Two-electron density-matrix bounds for H₂PCHNH with its N–C–P–H3 dihedral at 60°, (8e, 8o)

The model geometry is C1, with these bond lengths in Å: C–N 1.27; C–P 1.85; N–H1 1.02; C–H2 1.10; P–H3 1.42; P–H4 1.42. Angles: N–C–P 129°, H2–C–P 113°, H3–P–C 96°, H4–P–C 96°, H1–N–C 112°. Dihedrals: N–C–P–H3 31°, H4–P–C–N 126°, H1–N–C–P −5°, H2–C–P–H3 −154°. From there the two halves turn rigidly about C–P, until the dihedral N–C–P–H3 is 60°. H is the Coulomb Hamiltonian of 8 electrons in the 8 natural orbitals of a singlet CASSCF/cc-pVDZ solution, with 12 inner orbitals kept full. This finite model is defined by its integrals in double precision, and its lower bounds say nothing about the continuum.

Orbitals (main atomic weights):
1: σ(C–N); N 2p 37%, C 2s 21%, C 2p 18%
2: σ(C–N, C–P, P–H); P 3p 33%, C 2p 22%, H3 1s 21%
3: σ(C–P, P–H3); P 3p 41%, C 2p 25%, H3 1s 22%
4: π(C–N); N 2p 55%, C 2p 43%
5: π*(C–N); C 2p 53%, N 2p 44%
6: σ*(C–N, C–P); P 3p 33%, C 2s 31%, C 2p 14%
7: σ*(P–H3); H3 1s 45%, P 3p 39%
8: σ*(C–N, C–P); C 2p 43%, N 2p 18%, P 3p 14%

The determinant Φ with occupations |22220000⟩ lies at −435.3481 hartree. E is H's lowest singlet eigenvalue, in millihartree (mEh) from there, and −E will be called the correlation energy. How closely does each positivity condition bound E, and what does it forbid?

Energy bounds are rounded outwards (lower ones down, upper ones up). The gaps and percentages that follow come from the printed numbers, and are rounded down where marked ≥.

⟨H⟩ is linear in the one- and two-electron density matrices (the moments), so its minimum under conditions that every state obeys is a lower bound, here certified in interval arithmetic. The minimizing moments are called the optimum. With annihilators a, occupations n = a†a and their total N, ⟨B†B⟩ ≥ 0 for any linear combination B of monomials aa (D), a†a† (Q) or a†a (G). For aaa (T1) or a†aa (T2), the three-electron terms cancel in ⟨B†B + BB†⟩ ≥ 0. The moments are spin-invariant, and obey the sum rules ⟨X(N − 8)⟩ = ⟨XS_z⟩ = 0 for X = 1 or a†a. So the 8 electrons form 10 singlet and 18 triplet pairs, as do the 8 holes. The 1,108 distinct moments fill blocks of these sizes.
operators | size
D, Q, spin 0 | 36
D, Q, spin 1 | 28
G, spin 0 | 64
G, spin 1 | 64
T1, spin 1/2 | 168
T1, spin 3/2 | 56
T2, spin 1/2 | 512
T2, spin 3/2 | 224

H couples Φ by V = 160 mEh to a function with occupations |22202000⟩ that lies Δ = 748 above it, so those two alone reach about Δ/2 − √(V² + Δ²/4) = −33. Full CI (1,764 singlet functions) gives a state Ψ with the leading weights |22220000⟩ 0.933, |22202000⟩ 0.028, |12211100⟩ 0.0044, |21120020⟩ 0.0031, |21211001⟩ 0.0031, |12211001⟩ 0.0022 and occupations 1.981, 1.979, 1.974, 1.927, 0.074, 0.024, 0.022, 0.018. Ψ proves E ≤ −100.959 and is numerically exact, so a lower bound's gap to that is its own slack. Among cheaper upper bounds, CISD (153 functions) gives −96.1, CISDT (569 functions) gives −96.4 and CISDTQ (1,195 functions) gives −100.874.

In the ladder, Pauli caps each spin orbital at one electron. An eigenvalue is the least value of a condition's mean square over B with coefficients of norm 1, and the last column has those below −10⁻⁵ of the next two conditions, at each optimum.
conditions | E ≥ | gap | gap over −E | seconds | eigenvalues
D | −4597 | 4496.041 | 4453% | 0.5 | Q −3.0, G −12
D+Pauli | −3392 | 3291.041 | 3260% | 0.5 | Q −1.0, G −6.0
DQ | −550 | 449.041 | 445% | 0.6 | G −2.9, T1 −0.50
DG | −112.02 | 11.061 | 11% | 0.7 | Q −0.028, T1 −0.025
DQG | −109.34 | 8.381 | 8.3% | 0.8 | T1 −0.0061, T2 −0.0082
DQG+T1 | −103.19 | 2.231 | 2.2% | 1.7 | T2 −0.0031
DQG+T2 | −101.212 | 0.253 | 0.25% | 19 | –
DQG+T1+T2 | −101.212 | 0.253 | 0.25% | 20 | –

D alone lets orbital 1 [σ(C–N)] hold 3.40 electrons, and Pauli closes 27% of the D gap.

The D+Pauli optimum violates Q, for example on orbital 3 [σ(C–P, P–H3)]. For B = a†₃↑a†₃↓, B†B = (1−n₃↑)(1−n₃↓) = 1 − n₃↑ − n₃↓ + n₃↑n₃↓ has the mean 0.007 in Ψ, but −0.842 in that optimum. In all, Q closes 86% of the D+Pauli gap. Imposing this inequality alone gives E ≥ −3164, or 8.0% of the gain from Q.

The DQ optimum violates G, for example on orbitals 3 [σ(C–P, P–H3)], 5 [π*(C–N)], 7 [σ*(P–H3)] and 8 [σ*(C–N, C–P)]. Take B₁ = a†₅↑a₃↑ and B₂ = a†₈↓a₇↓.
rounded mean of | Ψ | DQ
B₁†B₁ = n₃↑(1−n₅↑) = n₃↑ − n₃↑n₅↑ | 0.952 | −0.051
B₂†B₂ = n₇↓(1−n₈↓) = n₇↓ − n₇↓n₈↓ | 0.011 | −0.125
B₁†B₂ = a†₃↑a₅↑a†₈↓a₇↓ = a†₃↑a†₈↓a₇↓a₅↑ | 0.000 | −0.331
The last column's −0.125 for B₂ is already impossible, and the cross term makes it worse. For B = B₁ + B₂, ⟨B†B⟩ = −0.051 − 0.125 − 2×0.331 = −0.838, against 0.963 in Ψ. In all, G closes 98% of the DQ gap. Imposing this 2×2 block alone gains next to nothing. All of G on these 4 orbitals gives E ≥ −537, or 3.0% of the gain from G.

The DG optimum violates Q, for example on orbitals 3 [σ(C–P, P–H3)], 4 [π(C–N)] and 5 [π*(C–N)]. Take B₁ = a†₅↑a†₅↓, B₂ = a†₄↑a†₄↓ and B₃ = a†₃↑a†₃↓.
rounded mean of | Ψ | DG
B₁†B₁ = (1−n₅↑)(1−n₅↓) = 1 − n₅↑ − n₅↓ + n₅↑n₅↓ | 0.956 | 0.955
B₂†B₂ = (1−n₄↑)(1−n₄↓) = 1 − n₄↑ − n₄↓ + n₄↑n₄↓ | 0.030 | 0.035
B₃†B₃ = (1−n₃↑)(1−n₃↓) = 1 − n₃↑ − n₃↓ + n₃↑n₃↓ | 0.007 | 0.007
B₁†B₂ = a₅↓a₅↑a†₄↑a†₄↓ = a†₄↑a†₄↓a₅↓a₅↑ | −0.167 | −0.179
B₁†B₃ = a₅↓a₅↑a†₃↑a†₃↓ = a†₃↑a†₃↓a₅↓a₅↑ | −0.010 | −0.038
B₂†B₃ = a₄↓a₄↑a†₃↑a†₃↓ = a†₃↑a†₃↓a₄↓a₄↑ | 0.002 | −0.005
For B = B₁ + 4B₂ + 3B₃, the last column gives ⟨B†B⟩ = 0.955 + 16×0.035 + 9×0.007 − 8×0.179 − 6×0.038 − 24×0.005 = −0.202, against 0.151 in Ψ. In all, Q closes 24% of the DG gap. Imposing this 3×3 block alone gives E ≥ −111.98, or 1.5% of the gain from Q. All of Q on these 3 orbitals gives E ≥ −111.98, or 1.5% of that gain.

The DQG optimum violates T1, for example on orbitals 2 [σ(C–N, C–P, P–H)], 3 [σ(C–P, P–H3)] and 6, 8 [σ*(C–N, C–P)]. Take B₁ = a₈↑a₆↑a₂↑ and B₂ = a₈↑a₆↑a₃↑ (braces are anticommutators).
rounded mean of | Ψ | DQG
{B₁†, B₁} = n₂↑n₆↑n₈↑ + (1−n₂↑)(1−n₆↑)(1−n₈↑) = 1 − n₂↑ − n₆↑ − n₈↑ + n₂↑n₆↑ + n₂↑n₈↑ + n₆↑n₈↑ | 0.0051 | 0.0041
{B₂†, B₂} = n₃↑n₆↑n₈↑ + (1−n₃↑)(1−n₆↑)(1−n₈↑) | 0.0054 | 0.0036
{B₁†, B₂} = [n₆↑n₈↑ − (1−n₆↑)(1−n₈↑)]a†₂↑a₃↑ = −(1 − n₆↑ − n₈↑)a†₂↑a₃↑ | −0.0045 | −0.0047
In the last column the cross term's size exceeds the Cauchy–Schwarz limit √(0.0041×0.0036) = 0.0038. For B = B₁ + B₂, ⟨B†B + BB†⟩ = 0.0041 + 0.0036 − 2×0.0047 = −0.0017, against 0.0015 in Ψ. In all, T1 closes 73% of the DQG gap. Imposing this 2×2 block alone gives E ≥ −109.31, or 0.5% of the gain from T1. All of T1 on these 4 orbitals gives E ≥ −109.28, or 1.0% of that gain.

The DQG optimum violates T2, for example on orbitals 4 [π(C–N)], 5 [π*(C–N)] and 6 [σ*(C–N, C–P)]. Take B₁ = a†₄↓a₆↑a₅↑, B₂ = a†₅↓a₆↑a₄↑ and B₃ = a†₆↓a₅↑a₄↑.
rounded mean of | Ψ | DQG
{B₁†, B₁} = (1−n₄↓)n₅↑n₆↑ + n₄↓(1−n₅↑)(1−n₆↑) = n₄↓ − n₄↓n₅↑ − n₄↓n₆↑ + n₅↑n₆↑ | 0.9486 | 0.9476
{B₂†, B₂} = n₄↑(1−n₅↓)n₆↑ + (1−n₄↑)n₅↓(1−n₆↑) | 0.0379 | 0.0385
{B₃†, B₃} = n₄↑n₅↑(1−n₆↓) + (1−n₄↑)(1−n₅↑)n₆↓ | 0.0014 | −0.0003
{B₁†, B₂} = −[n₆↑ + (1−n₆↑)]a†₅↑a†₅↓a₄↓a₄↑ = −a†₅↑a†₅↓a₄↓a₄↑ | 0.1674 | 0.1761
{B₁†, B₃} = [n₅↑ + (1−n₅↑)]a†₆↑a†₆↓a₄↓a₄↑ = a†₆↑a†₆↓a₄↓a₄↑ | −0.0098 | 0.0053
{B₂†, B₃} = −[n₄↑ + (1−n₄↑)]a†₆↑a†₆↓a₅↓a₅↑ = −a†₆↑a†₆↓a₅↓a₅↑ | −0.0031 | −0.0018
The last column's −0.0003 for B₃ is already impossible, and the cross terms make it worse. For B = B₁ − 4B₂ − 10B₃, ⟨B†B + BB†⟩ = 0.9476 + 16×0.0385 − 100×0.0003 − 8×0.1761 − 20×0.0053 − 80×0.0018 = −0.1252, against 0.3038 in Ψ. In all, T2 closes 97% of the DQG gap. Imposing this 3×3 block alone gives E ≥ −109.31, or 0.4% of the gain from T2. All of T2 on these 3 orbitals gives E ≥ −109.30, or 0.5% of that gain.

T2 closes 89% of the DQG+T1 gap. Its eigenvalue −0.0031 at that optimum belongs to B = 0.33 n₅↑a₄↑ − 0.25 n₇↑a₂↑ − 0.25 n₇↓a₂↑ + 0.24 n₇↑a₃↑ + 0.24 n₅↓a₄↑ + …

The optima's moments, here and above, are uncertified. In this selection, n with no arrow counts both spins, and S is an orbital's spin.
rounded mean of | Ψ | DQG+T1+T2 | DQG+T1 | DQG | DQ
n₁ | 1.981 | 1.981 | 1.981 | 1.978 | 1.013
n₂ | 1.979 | 1.979 | 1.978 | 1.977 | 1.008
n₃ | 1.974 | 1.974 | 1.973 | 1.972 | 1.007
n₄ | 1.927 | 1.927 | 1.925 | 1.918 | 1.015
n₅ | 0.074 | 0.074 | 0.077 | 0.083 | 0.985
n₆ | 0.024 | 0.025 | 0.026 | 0.029 | 0.989
n₇ | 0.022 | 0.022 | 0.023 | 0.023 | 0.996
n₈ | 0.018 | 0.018 | 0.018 | 0.020 | 0.986
a†₅↑a†₅↓a₄↓a₄↑ | −0.167 | −0.167 | −0.171 | −0.176 | −0.006
a†₆↑a†₆↓a₃↓a₃↑ | −0.047 | −0.047 | −0.048 | −0.060 | −0.098
a†₇↑a†₇↓a₃↓a₃↑ | −0.046 | −0.046 | −0.046 | −0.049 | 0.016
S₄·S₅ | −0.007 | −0.007 | −0.007 | −0.006 | −0.005
S₂·S₃ | −0.005 | −0.005 | −0.004 | −0.003 | −0.103

So −101.212 ≤ E ≤ −100.959. CISD provably holds at least 96.1/109.34 ≥ 87.8% of the correlation energy by DQG, and 96.1/101.212 ≥ 94.9% by DQG+T1+T2.